The order of 2 forms of CBr₂, by two-sided energy bounds

A. CBr₂ lies in the yz plane, with z pointing from C along the bisector of its two equal bonds. It has C–Br = 1.90 Å and ∠BrCBr = 111°. Its state is the lowest ¹A₁ in C₂v, from 11b₂² 13a₁² 12b₂² 14a₁² 5b₁² 5a₂² 13b₂² 15a₁².
B. CBr₂ lies in the yz plane, with z pointing from C along the bisector of its two equal bonds. It has C–Br = 1.84 Å and ∠BrCBr = 130°. Its state is the lowest ³B₁ in C₂v, from 11b₂² 13a₁² 12b₂² 5b₁² 14a₁² 5a₂² 13b₂² 15a₁¹ 6b₁¹.

At each geometry Ĥ is the Coulomb Hamiltonian of 16 electrons (60 more are frozen) in 11 orbitals: the highest occupied orbitals of restricted Hartree–Fock in cc-pVTZ, and the virtual combinations that complete the STO-3G space by largest overlap. Its rounded integrals define a finite-basis problem, not the continuum one. Bound the energy differences, in mEh, from k Lanczos steps on each Hartree–Fock (HF) determinant. Bounds are rounded outwards. Widths are taken from the printed bounds; other table entries, intermediate steps and diagnostics use unrounded values.

As exceptions, Ritz differences, bounds on differences and percentages based on them come from bounds that are already rounded.

Count each spectrum from its own HF energy (−5182.685 Eh for A), so that the first Lanczos element is a₁ = 0. Later diagonal elements are a_k, and off-diagonal ones b_k. β is the second level rounded down, proved by an untimed Cholesky factorization of the whole matrix with its lowest state lifted. Percentages are the largest uncertified weights of excitations.
form | HF energy | states | second level | β | largest part of b₁² | b₁ | a₂ | b₂
A | 0 | 2351 | 53% 5b₁ → 6b₁ | 193 | 12% 12b₂ 5b₁ → 6b₁ 14b₂ | 281.48 | 1347.82 | 673.98
B | −8.92829 | 3288 | 57% 14a₁ → 15a₁ | 198 | 18% 13a₁ 12b₂ → 16a₁ 14b₂ | 241.18 | 1457.37 | 583.19

The lowest Ritz value U is an upper bound, and Temple's U − σ²/(β − U) a lower one. Lehmann's, the best from the same moments, is the lowest level after adding the diagonal element that makes β an eigenvalue. Take k = 2. For A, U = 1347.82/2 − √(1347.82²/4 + 281.48²) ≈ −56.42, with the residual σ = 673.98×56.42/√(281.48² + 56.42²) = 132.46, so Temple gives −56.42 − 132.46²/249.42 ≈ −126.8. Lehmann's extra element is 193 + 673.98²/(1347.82 − 193 + 281.48²/193) = 483.2, which gives −113.3. For B, U = 1457.37/2 − √(1457.37²/4 + 241.18²) ≈ −38.88, with the residual σ = 583.19×38.88/√(241.18² + 38.88²) = 92.82, so Temple gives −38.88 − 92.82²/236.88 ≈ −75.3. Lehmann's extra element is 198 + 583.19²/(1457.37 − 198 + 241.18²/198) = 417.0, which gives −70.2.

To enclose the difference between B and A (uncertified, 16.04), start from that of the HF energies, add a bound on the first one's correlation energy, and subtract the opposite bound on the second's. The correlation energies shown use Lehmann's bound:
k | ms | correlation, A | correlation, B | Ritz difference (no bound) | Temple | Lehmann | width/difference
1 | 28 | [−410.6, 0] | [−293.8, 0] | −8.9 | [−302.8, 401.7] | [−302.8, 401.7] | 44
2 | 58 | [−113.3, −56.4] | [−70.2, −38.8] | 8.7 | [−27.9, 79.1] | [−22.8, 65.6] | 5.5
3 | 95 | [−80.8, −64.5] | [−51.3, −43.0] | 12.57 | [0.7, 37.2] | [4.2, 28.9] | 1.5
4 | 140 | [−73.9, −67.4] | [−47.5, −44.4] | 14.07 | [8.4, 26.8] | [10.9, 20.6] | 0.60
6 | 220 | [−71.0, −69.4] | [−45.80, −45.22] | 15.25 | [13.93, 19.66] | [14.67, 16.86] | 0.14
8 | 280 | [−70.59, −70.22] | [−45.57, −45.43] | 15.86 | [15.46, 17.66] | [15.72, 16.24] | 0.032
10 | 350 | [−70.517, −70.446] | [−45.528, −45.498] | 16.02 | [15.917, 16.316] | [15.989, 16.091] | 0.0064
12 | 430 | [−70.495, −70.480] | [−45.521, −45.513] | 16.04 | [16.014, 16.078] | [16.030, 16.054] | 0.0015

Against the uncertified −70.49 and −45.52, the printed upper bounds at k = 4 are off by 3.09 and 1.12, which cancel to 1.97 in their difference. In the enclosure they add, along with Lehmann's 3.41 and 1.98, to 9.6 before its own rounding. The first row to prove that B lies above A is k = 3. Hartree–Fock has them the other way round, by 8.9.

form | largest weights (uncertified) | correlation, k = 12 | above A | kJ/mol | CCSD(T), kJ/mol
A | 92% RHF | [−70.495, −70.480] | 0 | 0 | 0
B | 96% ROHF | [−45.521, −45.513] | [16.030, 16.054] | [42.08, 42.15] | 63.6

No other symmetry of the same spin in this space falls below these bounds. The last column, uncertified, correlates the valence electrons in all of cc-pVTZ. It puts B 51% above the middle of its interval, an effect of the small space that the bounds do not cover.